The 5gφ level of AlN¹⁹⁺ at R = 0.4 bohr

An electron in ℝ³ has H = −½Δ − 13/r_A − 7/r_B in atomic units, with A and B fixed 0.4 apart. In ξ = (r_A+r_B)/0.4 and η = (r_B−r_A)/0.4, 5gφ has axial angular momentum m = 3, no node in ξ and one node in η. We enclose the 5gφ eigenvalue E.

Bounds are rounded outwards (lower ones down, upper ones up). Gaps and percentages come from the printed numbers, unless stated otherwise.

At R = 0 the level is the 5g state of charge 20, at −8. 4fφ and 5gφ never cross, so at large R they end at −169/32 (n = 4 on A) and −169/50 (n = 5 on A), 5gφ with parabolic numbers n₁ = 0, n₂ = 1. The united-atom series −8 + (728/2475)R² estimates −7.9529, without proof.

With E = −(25/2)p², 2r_Ar_B(H−E) splits into
X = −∂(ξ²−1)∂ + 9/(ξ²−1) + p²(ξ²−1) − 8ξ on ξ > 1 and Y = −∂(1−η²)∂ + 9/(1−η²) + p²(1−η²) − 2.4η on |η| < 1.
Let α be X's lowest eigenvalue, and β Y's second. Both grow with p, and they cancel at the p of 5gφ. So any p and λ with α ≥ λ ≥ −β prove E ≥ −(25/2)p², and the reverse inequalities prove the reverse.

For a lower bound take p = 0.8 and λ = −20.4, and put ν = 8/2p = 5 and x = 1.6(ξ−1). Expand in Laguerre functions, f = x^(3/2) e^(−x/2) Σ cₖLₖ⁽³⁾(x), whose squared norms go as the binomials C(k+3,3). X is the diagonal 3.2(k+2) − ν(ν−1) − 8, plus D†D with D = x d/dx + x/2 − 4, minus 7.2/(x+3.2). D†D is a sum of squares that link neighbouring k. The last term is −9/4 plus more squares, since f²x/(x+3.2) is the minimum of (f−d)² + xd²/3.2 over a second series d with coefficients dₖ. Dropping the squares that reach k ≥ 3 can only lower X + 20.4. It leaves a diagonal tail ≥ 6.15 and this form, exact in the proof and rounded here:
−3.45c₀² − c₁² + 29.5c₂² + (2.5c₀ + 4c₁)² + 4(1.5c₁ + 5c₂)² + 2.25(c₀ − d₀)² + 9(c₁ − d₁)² + 22.5(c₂ − d₂)² + 2.813(d₀ − d₁)² + 14.06(d₁ − d₂)².
Gaussian elimination, here and below on the exact form, gives the pivots 5.06 (d₀), 4.05 (c₀), 23.9 (d₁), 6.85 (c₁), 26.5 (d₂), 18.6 (c₂). Each negative one counts an eigenvalue under λ, and with no negative pivot, α ≥ −20.4.

On series Σ (2l+1)uₗPₗ⁽³⁾(η) of associated Legendre functions, Y − 20.4 has the form Σ C(l+3,6)[(2l+1)(l²+l−22.8)uₗ² + 2.4(l+4)(uₗ−uₗ₊₁)² + 0.64(l+4)(l+5)(uₗ−uₗ₊₂)²/(2l+3)]. Dropping the squares that reach l ≥ 8 leaves a tail ≥ 49.2 and this symmetric 5×5 band matrix:
l | diagonal | to l+1 | to l+2 | pivot
3 | −54.82 | −16.8 | −3.982 | −54.8
4 | 4.124 | −134.4 | −29.32 | 9.27
5 | 3085 | −604.8 | −124.1 | 1172
6 | 23617 | −2016 | – | 22626
7 | 106720 | – | – | 106507
With one negative pivot, β ≥ 20.4 and E ≥ −(25/2)(0.8)² ≥ −8.000.

For an upper bound keep every square, but set the coefficients with k ≥ 3 or l ≥ 8 to zero, which can only raise α and β. At p = 0.795, λ = −20.5 and ν = 800/159, X + 20.5 gives
−3.674c₀² − 1.976c₁² + 26.86c₂² + (2.531c₀ + 4c₁)² + 4(1.531c₁ + 5c₂)² + 10(0.5314c₂)² + 2.25(c₀ − d₀)² + 9(c₁ − d₁)² + 22.5(c₂ − d₂)² + 2.830(d₀ − d₁)² + 14.15(d₁ − d₂)² + 42.45d₂²,
which is about −4.6 at (d₀, c₀, d₁, c₁, d₂, c₂) = (3, 9, −1, −4, 0, 1), so α < −20.5. Y − 20.5 gives Σ C(l+3,6)[(2l+1)(l²+l−22.9)uₗ² + 2.4(l+4)(uₗ−uₗ₊₁)² + 0.632025(l+4)(l+5)(uₗ−uₗ₊₂)²/(2l+3)]:
l | diagonal | to l+1 | to l+2 | pivot
3 | −55.57 | −16.8 | −3.933 | −55.6
4 | −2.542 | −134.4 | −28.96 | 2.54
5 | 3052 | −604.8 | −122.5 | −3941
6 | 23896 | −2016 | – | 24712
7 | 112978 | – | – | 112828
With 2 negative pivots, β < 20.5 and E < −7.900.

Keeping N Laguerre and L Legendre terms, and tuning p, gives these bounds on E. The spreads are the distances between the two bounds on α, and on β, at the true p.
N | L | α spread | β spread | lower | upper | gap/(−E) | time
0 | 0 | – | – | −10.6 | none | – | 7 ms
2 | 3 | 1 | 0.5 | −8.31 | −7.73 | 7.3% | 9 ms
3 | 5 | 0.01 | 3×10⁻⁵ | −7.9525 | −7.9478 | 0.059% | 10 ms
4 | 5 | 8×10⁻⁵ | 3×10⁻⁵ | −7.950367 | −7.950327 | 0.00050% | 10 ms
5 | 7 | 3×10⁻⁶ | 5×10⁻¹⁰ | −7.9503433 | −7.9503422 | 1.4×10⁻⁵% | 10 ms
6 | 7 | 2×10⁻⁷ | 5×10⁻¹⁰ | −7.950342841 | −7.950342765 | 9.6×10⁻⁷% | 8 ms
The first row, with no squares, solves 8p + 4/p − 16/p² = −7.35. With long cuts but one whole group of squares omitted, the bound is −8.86 without 2.4(1−η) (11% too low), −8.76 without D†D (10% too low), −8.50 without the differences of the dₖ (6.9% too low) and −8.12 without p²(1−η²) (2.1% too low). The estimate −7.9529 was 0.032% too low.

Uncertified, the eigenfunctions of X and Y for 5gφ have ⟨ξ⟩ = 5.785, ⟨ξ²⟩ = 36.91, ⟨η⟩ = 0.010 and ⟨η²⟩ = 0.273. So ⟨1/r_A⟩ = 5(5.785 + 0.010)/(36.91 − 0.273) = 0.791, ⟨1/r_B⟩ = 5(5.785 − 0.010)/(36.91 − 0.273) = 0.788. Their unrounded values give ⟨−½Δ⟩ = 7.85 and, by the virial theorem, dE/dR = 0.26.

Changing the number of η nodes from 1, cuts that reach a gap of 0.01% before rounding give:
level | ξ, η nodes | p | N | L | E
4fφ | 0, 0 | 0.98 | 3 | 4 | [−11.905, −11.904]
5gφ | 0, 1 | 0.80 | 4 | 5 | [−7.9504, −7.9503]
6hφ | 0, 2 | 0.67 | 5 | 5 | [−5.5596, −5.5591]
7iφ | 0, 3 | 0.57 | 5 | 6 | [−4.0874, −4.0871]
8kφ | 0, 4 | 0.50 | 6 | 7 | [−3.1286, −3.1285]